Gap of a valence-bond solid of spins 7/2 and 3

An infinite chain repeats the sites A, B, C, of spins 7/2, 3, 7/2. H = Σhᵢ has P(9/2) + P(11/2) + P(13/2) on AB, P(9/2) + P(11/2) + P(13/2) on BC and P(4) + P(5) + P(6) + P(7) on CA, where P(J) projects two neighbours on total spin J. Bound the bulk gap Δ.

All bounds are rounded outwards (lower ones down, upper ones up). The percentage after “at least” comes from the printed bounds, and is rounded down.

The ground state Ω has n = 3, 3, 4 spin-½ singlets on AB, BC, CA, which caps J at 7/2, 7/2, 3, and is unique by the AKLT argument. With x = Sᵢ·Sᵢ₊₁:
AB, BC: J = 1/2, 3/2, 5/2, 7/2, 9/2, 11/2, 13/2 has x = −27/2, −12, −19/2, −6, −3/2, 4, 21/2, so h = (2x + 27)(x + 12)(2x + 19)(x + 6)(10x² − 157x + 567)/14968800
CA: J = 0, 1, 2, 3, 4, 5, 6, 7 has x = −63/4, −59/4, −51/4, −39/4, −23/4, −3/4, 21/4, 49/4

Upper bounds. The single mode ΣuᵢSᵢᶻΩ is orthogonal to Ω. Sᵢᶻ raises a bond's total spin J by at most 1, so the bond costs K|uᵢ − uᵢ₊₁|², with K the product of the top J's probability, the mean squared matrix element and the first penalty. Correlations are ⟨SᵢᶻSⱼᶻ⟩ = (Sᵢ+1)(Sⱼ+1)/3 times −n/(n+2) for each bond between.
bond | J: probability | squared element | K | −n/(n+2)
AB | 1/2: 8/35, 3/2: 12/35, 5/2: 72/245, 7/2: 33/245 | 7/2 → 9/2: 5/3 | 11/49 | −3/5
BC | 1/2: 8/35, 3/2: 12/35, 5/2: 72/245, 7/2: 33/245 | 7/2 → 9/2: 5/3 | 11/49 | −3/5
CA | 0: 5/32, 1: 81/224, 2: 75/224, 3: 33/224 | 3 → 4: 16/7 | 33/98 | −2/3
For uᵢ = (−1)ⁱ a cell has energy 22/7 and squared norm 1448/19, so Δ ≤ 209/5068. Optimizing a plane wave that alters Ω's matrix-product tensors on 1, 2 sites (43, 292 parameters, 0.4 s) gives Δ ≤ 0.0411, 0.0228 at a phase per cell of π. On 1 site, waves with Sᶻ = 0, 1, 2 give 0.0411, 0.0411, 0.0978.

On three sites the penalized spins of the two bonds overlap by 6j symbols. The lowest sectors of h₁ + h₂ with several states in which both bonds can be penalized:
sites | total spin | bond spins | overlaps | least nonzero level
ABC | 3 | 9/2,11/2,13/2 × 9/2,11/2,13/2 | [[183/308,23√30/462,√35/132], [23√30/462,419/6006,√42/858], [√35/132,√42/858,1/1716]] | (116424E³ − 271908E² + 190518E − 35035)(116424E³ − 426636E² + 499974E − 189761) = 0, E = 0.2870
ABC | 4 | 9/2,11/2,13/2 × 9/2,11/2,13/2 | [[515/924,95√910/6006,25√91/1716], [95√910/6006,53/286,3√10/286], [25√91/1716,3√10/286,7/1716]] | (16632E³ − 37476E² + 22698E − 1859)(16632E³ − 62316E² + 72378E − 26689) = 0, E = 0.09667
ABC | 5 | 9/2,11/2,13/2 × 9/2,11/2,13/2 | [[5/22,5√2730/429,25√26/429], [5√2730/429,311/858,4√105/429], [25√26/429,4√105/429,7/429]] | (1188E³ − 2844E² + 1677E − 26)(1188E³ − 4284E² + 4557E − 1456) = 0, E = 0.01593
ABC | 6 | 9/2,11/2,13/2 × 9/2,11/2,13/2 | [[−19/66,16√195/429,√46410/429], [16√195/429,239/429,2√238/143], [√46410/429,2√238/143,7/143]] | (E − 2)(198E² − 261E + 56)(198E² − 531E + 326) = 0, E = 0.2698
BCA | 2 | 9/2,11/2 × 4,5 | [[25√11/154,5√286/462], [√6006/462,1/√924]] | 148176E⁴ − 592704E³ + 836808E² − 488208E + 95953 = 0, E = 0.4066
BCA | 3 | 9/2,11/2,13/2 × 4,5,6 | [[59√10/308,5√715/308,5√455/924], [109√3/462,29√858/6006,√546/1001], [√14/44,√1001/1716,√13/1716]] | 0.1339
BCA | 4 | 9/2,11/2,13/2 × 4,5,6,7 | [[29√78/924,607√143/12012,7√35/132,5√91/858], [9√105/154,73√770/6006,8√26/429,√10/286], [5√42/132,5√77/572,√65/572,1/858]] | 0.01952
BCA | 5 | 9/2,11/2,13/2 × 4,5,6,7 | [[−17√7/154,√(63/286),8√5/33,5√26/143], [23√390/858,37√165/858,3√546/286,2√105/429], [5√182/143,10√77/429,2√130/429,1/143]] | 0.2618
CAB has the same least levels as BCA.
Over all sectors, listed or not, the nonzero levels are at least 0.0159 on ABC; 0.0195 on BCA and CAB. As H² ≥ Σ(hᵢ + hᵢ₊₁)² − Σhᵢ², and h² is at most its largest weight times h, H² ≥ γH holds with γ, set by AB, equal to 0.0195 + 0.0159 − 1, which is not positive.

Lower bounds. Let εₘ be the least nonzero level of m consecutive terms with open ends. Terms more than 1 apart commute, so their products are ≥ 0, and ‖h‖ ≤ 1. Squaring the block and adding its translates, as Knabe did, then gives Δ ≥ (mεₘ − 1)/(m − 1), which no length below makes positive. More flexibly, a semidefinite program makes Σᵢⱼhᵢhⱼ/(m − |i − j|) − γΣhᵢ/m + Y⊗1 − 1⊗Y ≥ 0 on the block, where Y acts on the excited states of m − 1 terms, within each total spin. Over all translates Y cancels and only distant products are missing, so H² ≥ γH and Δ ≥ γ.
m | largest matrix | εₘ ≥ | its total spin and sites | unknowns in Y | γ | seconds
2 | 7 | 0.0159 | 5, ABC | 10 | fails (≈ −0.96) | 0.2
3 | 40 | 0.0159 | 3/2, ABCA | 347 | fails (≈ −0.14) | 1
4 | 259 | 0.0192 | 9/2, ABCAB | – | not run | 1

So Δ ≤ 0.0228, and none of these lower bounds is positive. The bound from the best explicit u above is too high by at least 80%.